The Hartree–Fock weight in thioacetone, from energy moments

Thioacetone, C₃H₆S, has the SMILES CC(C)=S, whose order numbers its heavy atoms. The conformer taken has these (x, y, z) in Å and their images under x → −x and y → −y: C1 (0, −1.27, 0.19), C2 (0, 0, −0.63), S4 (0, 0, −2.23), H on C1 (0, −2.16, −0.44), H on C1 (0.88, −1.29, 0.85). Ĥ is the Coulomb Hamiltonian of 10 electrons (30 more are frozen) in 8 orbitals: 1a₂² 5b₂² 10a₁² 3b₁² 6b₂² of Hartree–Fock (RHF) in cc-pVDZ, and the span of their 3 most occupied MP2 natural virtuals. Its rounded integrals define a finite-basis problem, not the continuum one. Energies are in mEh, with totals counted from E(RHF) = −514.621 Eh. The Fock levels are 1a₂ −554 (47% on H), 5b₂ −524 (34% on H), 10a₁ −494 (46% on S4), 3b₁ −384 (63% on S4), 6b₂ −329 (90% on S4), 4b₁ 157 (58% on C2), 11a₁ 472 (58% on S4) and 7b₂ 616. Percentages are uncertified weights of orbitals on atoms (all H together) and, below, of vectors in excitations i → a of the RHF determinant (only the largest are listed).

ψ is the lowest of 318 ¹A₁ states (in C₂v), with energy E₀. Bound w = |⟨Φ|ψ⟩|², for the RHF determinant Φ, from its Lanczos coefficients a_k (diagonal) and b_k, which encode its energy moments, and a sharp floor under the second level. Bounds are rounded outwards. Widths are taken from the printed bounds; other table entries, intermediate steps and diagnostics use unrounded values.

As exceptions, (V/D)², the share of the variance and the share of the slack come from the printed numbers.

The second ¹A₁ level (89% 3b₁ → 4b₁), rounded down, is β = 291. A verified Cholesky factorization of Ĥ − β plus a rank-one term proves that only ψ lies below it (this step needs the whole matrix, and is not timed below). So w is Φ's whole weight below 291. These are the heaviest excitations in ψ, each with the norm V and mean energy D of its part of ĤΦ, and the first-order weight (V/D)² (all uncertified):
excitation | coupling V | energy D | (V/D)² | weight in ψ
3b₁² → 4b₁² | 101 | 575 | 0.031 | 0.020
10a₁ 3b₁ → 4b₁ 11a₁ | 120 | 1103 | 0.012 | 0.0066
3b₁ 6b₂ → 4b₁ 7b₂ | 92 | 1059 | 0.0075 | 0.0037
10a₁ 6b₂ → 11a₁ 7b₂ | 101 | 1427 | 0.0050 | 0.0031
10a₁² → 11a₁² | 75 | 1376 | 0.0030 | 0.0018

Their V² make up 84% of the variance, b₁² = 240.80². With a₁ = 0, Cantelli's inequality gives w ≥ 291²/(291² + 240.80²) ≈ 0.593. Next, a₂ = 1392.08, so the Ritz values are 696.04 ∓ √(696.04² + 240.80²) = −40.48 and 1432.56. As E₀ is below the first, averaging (Ĥ − 1432.56)² in Φ gives w ≤ (240.80² + 1432.56²)/1473.04² ≈ 0.973 (Gauss). For the other side, the pivots of the Lanczos matrix minus β start from d₁ = −291, with d₂ = 1392.08 − 291 + 240.80²/291 = 1300.3. Closing the chain with a* = β + b₂²/d₂ = 291 + 479.80²/1300.3 = 468.0 makes β an eigenvalue, with the levels −57.3, 291 and 1626.5 (Gauss–Radau) and the lowest eigenvector (1, −0.2381, 0.2175). No spectrum with these moments has less weight below β (Chebyshev–Markov–Stieltjes), so w ≥ 1/(1 + 0.2381² + 0.2175²) ≈ 0.905.

Repeating this for 9 steps (1 ms to find a_k and b_k), the lowest levels also enclose E₀ (Lehmann, Ritz). The last column uses the uncertified w = 0.95846:
k | a_k | b_k | d_k | a* | E₀ ≥ | E₀ ≤ | w ≥ | w ≤ | width/(1 − w)
1 | 0 | 241 | −291 | 92 | −199.3 | 0 | 0.593 | 1 | 9.8
2 | 1392 | 480 | 1300 | 468 | −57.4 | −40.4 | 0.905 | 0.973 | 1.6
3 | 1800 | 915 | 1332 | 920 | −48.1 | −44.2 | 0.945 | 0.966 | 0.51
4 | 1826 | 744 | 906 | 902 | −46.54 | −45.55 | 0.9539 | 0.9607 | 0.16
5 | 2430 | 1104 | 1528 | 1089 | −46.09 | −45.81 | 0.9570 | 0.9594 | 0.058
6 | 2413 | 1150 | 1324 | 1290 | −45.985 | −45.893 | 0.95793 | 0.95880 | 0.021
7 | 3318 | 1330 | 2028 | 1163 | −45.942 | −45.914 | 0.95834 | 0.95863 | 0.0070
8 | 2516 | 1553 | 1353 | 2073 | −45.934 | −45.922 | 0.95842 | 0.95856 | 0.0034
9 | 3752 | 2120 | 1679 | 2968 | −45.9319 | −45.9263 | 0.958449 | 0.958520 | 0.0017

At k = 3, 64% of the slack is in the lower bound, whose spectrum puts 0.028 at 291. The true second level has 0.0014, and the heaviest excited levels have 0.012 at 539 (85% 3b₁² → 4b₁²), 0.0070 at 1088 (53% 10a₁ 3b₁ → 4b₁ 11a₁) and 0.0074 at 1497 (37% 10a₁ 3b₁ 6b₂ → 4b₁ 11a₁ 7b₂), uncertified. Lowering β to 123 or 21 would leave w ≥ 0.902 or 0.690. Knowing E₀ = −45.93 would give Eckart's w ≥ 291/336.93 ≈ 0.863, and Gordon's w ≤ 1/(1 + (45.93/240.80)²) ≈ 0.965, and then [0.949, 0.961] at k = 2, [0.9561, 0.9589] at k = 3 and [0.95794, 0.95860] at k = 4.

Varying C2–S4 (moving its two sides rigidly), with new orbitals each time:
C2–S4 | b₁ | a₂ | b₂ | β | w ≥ (Cantelli) | w at k = 2 | w later | heaviest excitation
1.40 Å | 215 | 1443 | 449 | 374 | 0.751 | [0.946, 0.980] | [0.9701, 0.9725] at k = 4 | 1.2% 3b₁² → 4b₁²
1.60 Å | 241 | 1392 | 480 | 291 | 0.593 | [0.905, 0.973] | [0.9570, 0.9594] at k = 5 | 2.0% 3b₁² → 4b₁²
1.90 Å | 259 | 1263 | 493 | 185 | 0.338 | [0.805, 0.963] | [0.9316, 0.9362] at k = 6 | 2.5% 3b₁² → 4b₁²
2.20 Å | 234 | 1146 | 484 | 170 | 0.345 | [0.789, 0.963] | [0.9206, 0.9230] at k = 7 | 2.4% 10a₁ 3b₁ → 4b₁ 11a₁

So w falls at each step from 1.40 Å to 2.20 Å.